Interstitial ordering on the NbO net, with a hard core, V₂, V₃ and V₄

The infinite NbO net consists of the integer points (x, y, z) with one or two odd coordinates, with metric R² = x² + y² + z². Each site has an occupation n = 0 or 1, and H = Σ V nᵢnⱼ, counting each pair once, with couplings labelled by symmetry class. No two particles may form a pair of class 1. The particles model guest atoms in the octahedral holes of a bcc metal, ignoring any lower symmetry of the host.

class | R² | example | pairs per site
1 | 1 | (1,0,0) to (1,1,0) | 2
2 | 2 | (1,0,0) to (0,1,0) | 4
3 | 3 | (1,1,0) to (0,0,1) | 4
4 | 4 | (0,1,0) to (2,1,0), a site at its midpoint | 2

Bound the least energy per site E₀ at each filling θ from 0 to close packing, for (V₂, V₃, V₄) = (20, 13, −2), (10, 5, −7), (5, −4, −4), (8, −5, 1), (10, −2, 3) and (4, 1, 1).

With spatial averages θ = ⟨n⟩ and P = ⟨nᵢnⱼ⟩, the energy per site is E = 4V₂P₂ + 4V₃P₃ + 2V₄P₄. An inequality that holds in every state of a small cluster can be averaged over all the cluster's symmetry images. That makes it a linear constraint on these moments in any configuration, periodic or not. Below, a, b, c, … are the values on a cluster's sites, in order, and brackets give the classes of their pairs. Coexisting domains of two structures attain the chord between their points (θ, E). Kanamori's method proves a chord to be E₀ by writing E minus the chord as a sum of nonnegative terms.

For (20, 13, −2), E = 80P₂ + 52P₃ − 4P₄. A search of periodic cells suggests these structures, with moments (θ, P₂, P₃, P₄):
I: the empty lattice; (0, 0, 0, 0); E = 0
II: particles only at (0,0,1), with periods (2,0,0), (0,2,0), (0,0,2) (6-site cell); (1/6, 0, 0, 1/6); E = −2/3
III: particles only at (1,0,0), (0,0,1), with periods (2,0,0), (0,2,0), (0,0,2) (6-site cell); (1/3, 1/6, 0, 1/3); E = 12
IV: particles only where x + y + z ≡ 0 mod 2 (6-site cell); (1/2, 1/2, 0, 1/2); E = 38

On the pair a (0,1,0), b (2,1,0) [in class 4], L₁ = ⟨b(1−a)⟩ = θ − P₄ ≥ 0.
Chord I–II is exact, as E + 4θ = 4L₁ + 80P₂ + 52P₃ ≥ 0.
On the octahedron a (1,0,0), b (0,1,0), c (1,1,0), d (0,0,1), e (1,0,1), f (0,1,1) [ac, ae, bc, bf, de, df excluded; ab, ad, bd, ce, cf, ef in class 2; af, be, cd in 3], the integer N = a+b+c+d+e+f has ⟨N⟩ = 6θ and ⟨N²⟩ = 6θ + 12P₂ + 6P₃, so (N−1)(N−2) ≥ 0 gives L₂ = 1 − 6θ + 6P₂ + 3P₃ ≥ 0.
Chord II–III is exact, as E − (76θ − 40/3) = 4L₁ + (40/3)L₂ + 12P₃ ≥ 0.
On the tetrahedron a (1,0,0), b (0,1,0), c (1,1,0), d (1,0,1) [ac, ad, bc excluded; ab, cd in 2; bd in 3], N = a+b+c+d has ⟨N⟩ = 4θ and ⟨N²⟩ = 4θ + 4P₂ + 2P₃, so (N−1)(N−2) ≥ 0 gives L₃ = 1 − 4θ + 2P₂ + P₃ ≥ 0.
Chord III–IV is exact, as E − (156θ − 40) = 4L₁ + 40L₃ + 12P₃ ≥ 0.
On (1,0,0), (1,1,0) [excluded], L₄ = ⟨(1−a)(1−b)⟩ = 1 − 2θ ≥ 0.
Also 1/2 − θ = (1/2)L₄, so IV is close-packed.

So at chemical potential μ the ground state has θ = 1/6 for −4 < μ < 76 and θ = 1/3 for 76 < μ < 156. A linear program at fixed θ also bounds E₀, starting from the range that the one-site moment leaves each term alone (Fréchet's inequalities). The table gives its bound at the θ of II, III and IV as larger clusters are admitted, and the worst gap there, relative to |E| = 38 of IV.

θ | 1/6 | 1/3 | 1/2 | gap
each term alone (Fréchet) | −2/3 | −4/3 | −2 | 105%
plus L on ≤ 2 sites | −2/3 | −4/3 | −2 | 105%
plus L on ≤ 4 sites | −2/3 | 12 | 38 | 0
plus L on ≤ 6 sites | −2/3 | 12 | 38 | 0

For (10, 5, −7), E = 40P₂ + 20P₃ − 14P₄. The candidates are:
I: θ = 0, E = 0
II: θ = 1/6, E = −7/3
V: particles only where x + z ≡ 0 mod 2 (3-site cell); (1/3, 0, 1/3, 1/3); E = 2
IV: θ = 1/2, E = 13

Chord I–II is exact, as E + 14θ = 14L₁ + 40P₂ + 20P₃ ≥ 0.
Chord II–V is exact, as E − (26θ − 20/3) = 14L₁ + (20/3)L₂ ≥ 0.
Chord V–IV is exact, as E − (66θ − 20) = 14L₁ + 20L₃ ≥ 0.
So θ = 1/6 for −14 < μ < 26 and θ = 1/3 for 26 < μ < 66. At θ = 1/2 the linear program's bound, with Fréchet's inequalities always kept, drops from 13 to 19/3 without L₃. No other single L matters there.

For (5, −4, −4), E = 20P₂ − 16P₃ − 8P₄. The candidates are:
I: θ = 0, E = 0
V: θ = 1/3, E = −8
IV: θ = 1/2, E = 6

On (1,0,0), (1,1,0), (0,0,1) [ab excluded; ac in 2; bc in 3], (a+b−c)(a+b−c−1) ≥ 0 gives L₅ = θ − P₂ − P₃ ≥ 0.
Chord I–V is exact, as E + 24θ = 8L₁ + 16L₅ + 36P₂ ≥ 0.
Chord V–IV is exact, as E − (84θ − 36) = 8L₁ + 36L₃ + 52L₅ ≥ 0.
So θ = 1/3 for −24 < μ < 84.

For (8, −5, 1), E = 32P₂ − 20P₃ + 2P₄. The candidates are:
I: θ = 0, E = 0
V: θ = 1/3, E = −6
VI: particles only where 3x + 3y + 2z ≡ 0, 1, 2 mod 6 (9-site cell); (4/9, 1/3, 1/9, 1/3); E = 82/9
IV: θ = 1/2, E = 17

On (0,1,0), (2,1,0), (1,0,1) [ac, bc in 3; ab in 4], (a+b−c)(a+b−c−1) ≥ 0 gives L₆ = θ − 2P₃ + P₄ ≥ 0.
Chord I–V is exact, as E + 18θ = 8L₁ + 10L₆ + 32P₂ ≥ 0.
On a (0,0,−1), b (−1,−1,0), c (0,−1,0), d (1,−1,0), e (−1,0,0), f (1,0,0), g (−1,1,0), k (0,1,0), l (1,1,0), m (0,0,1), add these lines, whose means follow the arrows:
  12(a + m) − 3(c + e + f + k) − 4(b + d + g + l) → −4θ
  3(ce + cf + ek + fk) − 4(ac + ae + af + ak + cm + em + fm + km) → −20P₂
  −4(ab + ad + ag + al + bm + dm + gm + lm) → −32P₃
  3(bd + bg + dl + gl) → 12P₄
  4am − 2(ck + ef) → 0, in a further class 4′, with R² = 4
Over 188 allowed states the least sum is −8, so L₇ = 2 − θ − 5P₂ − 8P₃ + 3P₄ ≥ 0.
Chord V–VI is exact, as E − (136θ − 154/3) = 50L₃ + (194/3)L₅ + (2/3)L₇ ≥ 0.
On (0,1,0), (1,1,0), (2,1,0) [ab, bc excluded; ac in 4], (a+b+c−1)(a+b+c−2) ≥ 0 gives L₈ = 1 − 3θ + P₄ ≥ 0.
Chord VI–IV is exact, as E − (142θ − 54) = 52L₃ + 72L₅ + 2L₈ ≥ 0.
So θ = 1/3 for −18 < μ < 136 and θ = 4/9 for 136 < μ < 142. At θ = 1/2 the linear program's bound drops from 17 to 97/33 without L₃, 151/11 without L₅ and 50/3 without L₈. No other single L matters there.

For (10, −2, 3), E = 40P₂ − 8P₃ + 6P₄. The candidates are:
I: θ = 0, E = 0
VII: particles only where x − z ≡ 0 mod 4 (6-site cell); (1/6, 0, 1/12, 0); E = −2/3
V: θ = 1/3, E = −2/3
VI: θ = 4/9, E = 130/9
IV: θ = 1/2, E = 23

Chord I–VII is exact, as E + 4θ = 4L₆ + 40P₂ + 2P₄ ≥ 0.
On a cluster of 22 sites, optimized weights (not listed), checked on all 39,608 allowed states, give L₉ = 4 − 10θ + 49P₂ − 28P₃ + 26P₄ ≥ 0.
Chord VII–V is exact, as E + 2/3 = (5/3)L₆ + (1/6)L₉ + (191/6)P₂ ≥ 0.
Chord V–VI is exact, as E − (136θ − 46) = 42L₃ + 34L₅ + 2L₇ ≥ 0.
Chord VI–IV is exact, as E − (154θ − 54) = 48L₃ + 56L₅ + 6L₈ ≥ 0.
So θ = 1/6 for −4 < μ < 0, θ = 1/3 for 0 < μ < 136 and θ = 4/9 for 136 < μ < 154. At θ = 1/2 the linear program's bound drops from 23 to 105/11 without L₃, 225/11 without L₅ and 22 without L₈. No other single L matters there.

For (4, 1, 1), E = 16P₂ + 4P₃ + 2P₄. The candidates are:
I: θ = 0, E = 0
VIII: particles only at (1,2,0), (3,2,0), (0,0,1), (2,1,2), (2,3,2), (0,0,3), with periods (4,0,0), (0,4,0), (0,0,4) (48-site cell); (1/8, 0, 0, 0); E = 0
IX: particles only at (0,0,−1), (1,2,0), (3,2,0), (1,4,0), (0,0,1), (4,0,1), (−1,2,1), (2,−1,2), (2,1,2), (1,3,2), (0,1,3), (2,1,4), with periods (3,3,3), (3,−3,3), (−3,3,3) (81-site cell); (4/27, 0, 0, 1/27); E = 2/27
X: particles only at (0,0,1), (0,1,3), with periods (0,2,0), (2,0,2), (2,0,−2) (12-site cell); (1/6, 0, 0, 1/12); E = 1/6
XI: particles only where 2x + 3y + z ≡ 1 mod 6 (9-site cell); (2/9, 0, 1/9, 1/18); E = 5/9
V: θ = 1/3, E = 2
VI: θ = 4/9, E = 58/9
IV: θ = 1/2, E = 9

Chord I–VIII is exact, as E = 16P₂ + 4P₃ + 2P₄ ≥ 0.
On a cluster of 22 sites, optimized weights (not listed), checked on all 39,608 allowed states, give L₁₀ = 3 − 23θ + 50P₂ + 24P₃ + 12P₄ ≥ 0.
Chord VIII–IX is not proved: E − ((16/5)θ − 48/115) = (16/115)L₁₀ + (208/23)P₂ + (76/115)P₃ + (38/115)P₄ ≥ 0 falls 2/115 short, at moments (3/23, 0, 0, 0) for which no structure was found.
On a (1,0,0), b (0,1,0), c (1,1,0), d (2,1,0), e (1,2,0), f (0,0,1), g (1,0,1), k (2,0,1), l (0,1,1), m (2,1,1), o (0,2,1), p (1,2,1), r (2,2,1), s (1,0,2), t (0,1,2), u (1,1,2), v (2,1,2), w (1,2,2), add:
  −2(a + b + d + e + f + k + o + r + s + t + v + w) − 3(c + g + l + m + p + u) → −42θ
  2(ab + ad + af + ak + be + bf + bo + cg + cl + cm + cp + de + dk + dr + eo + er + fs + ft + gl + gm + gu + ks + kv + lp + lu + mp + mu + ot + ow + pu + rv + rw + st + sv + tw + vw) → 72P₂
  al + am + bg + bp + cf + ck + co + cr + dg + dp + el + em + fu + gt + gv + ku + ls + lw + ms + mw + ou + pt + pv + ru → 24P₃
  ae + as + bd + bt + dv + ew + fk + fo + kr + or + sw + tv → 12P₄
Over 6,210 allowed states the least sum is −6, so L₁₁ = 1 − 7θ + 12P₂ + 4P₃ + 2P₄ ≥ 0.
Chord IX–X is not proved: E − (5θ − 13/19) = (2/19)L₁₀ + (7/19)L₁₁ + (120/19)P₂ ≥ 0 falls 1/57 short, at moments (3/19, 0, 0, 1/19) for which no structure was found.
Chord X–XI is exact, as E − (7θ − 1) = L₁₁ + 4P₂ ≥ 0.
On the centred square a (1,0,0), b (0,1,0), c (1,1,0), d (2,1,0), e (1,2,0) [ac, bc, cd, ce excluded; ab, ad, be, de in 2; ae, bd in 4], N = a+b+c+d+e has ⟨N⟩ = 5θ and ⟨N²⟩ = 5θ + 8P₂ + 4P₄, so (N−1)(N−2) ≥ 0 gives L₁₂ = 1 − 5θ + 4P₂ + 2P₄ ≥ 0.
Chord XI–V is exact, as E − (13θ − 7/3) = (4/3)L₂ + L₁₂ + 4P₂ ≥ 0.
Chord V–VI is exact, as E − (40θ − 34/3) = 10L₃ + (2/3)L₅ + (2/3)L₇ ≥ 0.
Chord VI–IV is exact, as E − (46θ − 14) = 12L₃ + 8L₅ + 2L₈ ≥ 0.
So θ = 2/9 for 7 < μ < 13, θ = 1/3 for 13 < μ < 40 and θ = 4/9 for 40 < μ < 46. This leaves out the structures next to an unproved chord. At θ = 1/2 the linear program's bound drops from 9 to 59/11 without L₃, 95/11 without L₅ and 26/3 without L₈. No other single L matters there.

The searches whose results were kept took 3 s.